Bounds on the spin states of a square-planar d⁴ complex

The cluster has seven orbitals and eight electrons, with model parameters in eV:
- ion A: orbitals xz, yz, xy, z² and x²−y² at ε = −5.8, with x²−y² raised by 1.5; U = 4, J = 0.6
- ligand L: orbitals z² and x²−y² at ε = 0; no interaction
Each atom has Σ εᵢnᵢ + U Σ nᵢ↑nᵢ↓, plus Kanamori's (U − 5J/2)nᵢnⱼ − 2J Sᵢ·Sⱼ + J(c†ᵢ↑c†ᵢ↓cⱼ↓cⱼ↑ + h.c.) for each pair of its orbitals. The hopping −t Σσ (c†ᵢσ cⱼσ + h.c.) has t = 0.6 for A(z²)–L(z²); t = 1.02 for A(x²−y²)–L(x²−y²). Ligand orbitals are named after the d orbitals whose symmetry they share.

E(S) is this finite model's lowest energy with total spin S, measured from −10 eV, the rounded minimum without hopping. Which spin is lowest, and how much of the Hilbert space does a proof need?

Bounds are rounded outwards (lower ones down, upper ones up, after a tiny safety margin that can shift even round values). Unless stated otherwise, differences and percentages come from the printed numbers, and those marked ≤ are rounded up.

Write n(s) for an atom with n electrons and spin s. The atomic multiplets used below are
- A: 4(2) at −10; 4(1) at −7.6; 4(0) at −6.4 and −5.470; 5(5/2) at −5.5; 5(3/2) at −3.516 and −2.5; 5(1/2) at −1.716 and −0.7; 6(2) at 3.9 and 5.4; 6(1) at 6.3 and 7.8; 6(0) at 9
- L: 0 for any filling

Sort the states of spin S into classes by the multiplet on each atom. If a state's parts have lengths xₖ, then ⟨H⟩ ≥ Σ fₖxₖ² − 2Σ τₖₗxₖxₗ, where fₖ is class k's atomic energy and τₖₗ, for l < k, is the norm of the hopping between two classes. So this comparison matrix's lowest eigenvalue bounds E(S) from below. H also conserves the parity of the electron count in each of {A(z²), L(z²)}, {A(x²−y²), L(x²−y²)}, A(xz), A(yz) and A(xy), so each parity sector can have its own matrix, and E(S) is at least the least of their bounds. Numerically a lowest state lies in (even, even, even, even, even) for S = 0 and (odd, even, odd, odd, odd) for S = 1 and 2. There the matrix has 29 classes for S = 0, 14 classes for S = 1 and 10 classes for S = 2, of which the table lists the main ones.

class | A L | f | τ to earlier rows, S = 0 | τ to earlier rows, S = 1 | τ to earlier rows, S = 2 | x² at the bound, S = 2 | true weight
1 | 4(2) 4(0) | 0 | no such state | no such state | – | 0.927 | 0.928
2 | 4(1) 4(0) | 2.4 | no such state | – | no such state | – | –
3 | 4(0) 4(0) | 3.6 | – | no such state | no such state | – | –
4 | 5(5/2) 3(1/2) | 4.5 | no such state | no such state | 1.12 to 1 | 0.051 | 0.051
5 | 4(0) 4(0) | 4.53 | – | no such state | no such state | – | –
6 | 5(3/2) 3(1/2) | 6.484 | no such state | 0.589 to 2 | 0.589 to 1 | 0.008 | 0.007
7 | 5(3/2) 3(1/2) | 7.5 | no such state | 1.18 to 2 | 0.912 to 1 | 0.013 | 0.013
8 | 5(1/2) 3(1/2) | 8.284 | 0.589 to 3, 0.610 to 5 | 0.589 to 2 | no such state | – | –
9 | 5(1/2) 3(1/2) | 9.3 | 1.44 to 3 | 0.833 to 2 | no such state | – | –
10 | 6(2) 2(1) | 13.9 | no such state | 1.12 to 6, 0.600 to 7 | 0.379 to 4, 0.867 to 6, 0.465 to 7 | 0.0002 | 0.0002
11 | 6(2) 2(0) | 15.4 | no such state | no such state | 1.12 to 4, 0.113 to 6, 0.912 to 7 | 0.0006 | 0.0005
12 | 6(1) 2(1) | 16.3 | 1.23 to 8, 0.520 to 9 | 0.501 to 6, 0.346 to 7, 1.00 to 8, 0.490 to 9 | 0.867 to 6, 0.600 to 7 | 0.00008 | 0.00007
13 | 6(1) 2(0) | 17.8 | no such state | 0.113 to 6, 1.18 to 7, 0.113 to 8, 0.833 to 9 | no such state | – | –
14 | 6(0) 2(0) | 19 | 0.113 to 8, 1.44 to 9 | no such state | no such state | – | –
the rest | … | … | … | … | … | 0.0004 | 0.0003

With their entries unrounded, the whole matrices' lowest eigenvalues are at least 3.1671, 1.8949 and −0.4272. Next, keep all states below a cut in f. Alone they give an upper bound. Keeping their coupling to the rest, whose own block is replaced by floors from its comparison matrix, gives a lower bound. For S = 2 the cuts keep 1, 5, 7, 55 and 81 of 140 states. The last row is a verified diagonalization, and the others took 2.6 s in all.

method | E(0) | E(1) | E(2)
classes by charge alone | ≥ 3.030 | ≥ 1.761 | ≥ −0.510
classes by multiplet | ≥ 3.113 | ≥ 1.802 | ≥ −0.472
classes by multiplet and parity | ≥ 3.167 | ≥ 1.894 | ≥ −0.428
cut at 1 eV | ≥ 3.167 | ≥ 1.894 | [−0.428, 0.001]
cut at 3 eV | ≥ 3.167 | [1.894, 2.401] | [−0.428, 0.001]
cut at 6 eV | [3.167, 3.601] | [1.894, 2.401] | [−0.428, −0.262]
cut at 10 eV | [3.167, 3.188] | [1.947, 1.976] | [−0.425, −0.411]
cut at 16 eV | [3.167, 3.186] | [1.958, 1.970] | [−0.424, −0.422]
all states | [3.1694, 3.1695] | [1.9596, 1.9597] | [−0.4239, −0.4238]

For S = 2 the multiplet bound in the sector shown misses the last row's upper end by 0.0034 eV, or 0.80% of |E(2)|, which measures the gain from hopping. Making the true state's couplings between classes all negative accounts for 15% of the unrounded slack; that part is interference around loops of classes. The ground state is a quintet, as the same diagonalization puts the spins not shown at or above 4.40 eV, and the triplet is 2383.4 to 2383.6 meV higher. Given its upper bound, the rows down to classes by charge alone already exclude the other spins shown.

With every hopping scaled, the bound by multiplet and parity and a numerical eigenvector give these brackets.

factor | E(0) | E(1) | E(2) | width/|E(2)|
0.25 | [3.57248, 3.57250] | [2.3675, 2.3714] | [−0.02764, −0.02762] | ≤0.08%
0.5 | [3.49036, 3.49049] | [2.271, 2.287] | [−0.10974, −0.10949] | 0.23%
1.5 | [2.641, 2.657] | [1.298, 1.441] | [−0.925, −0.909] | 1.8%
2 | [1.921, 1.976] | [0.516, 0.752] | [−1.570, −1.531] | 2.5%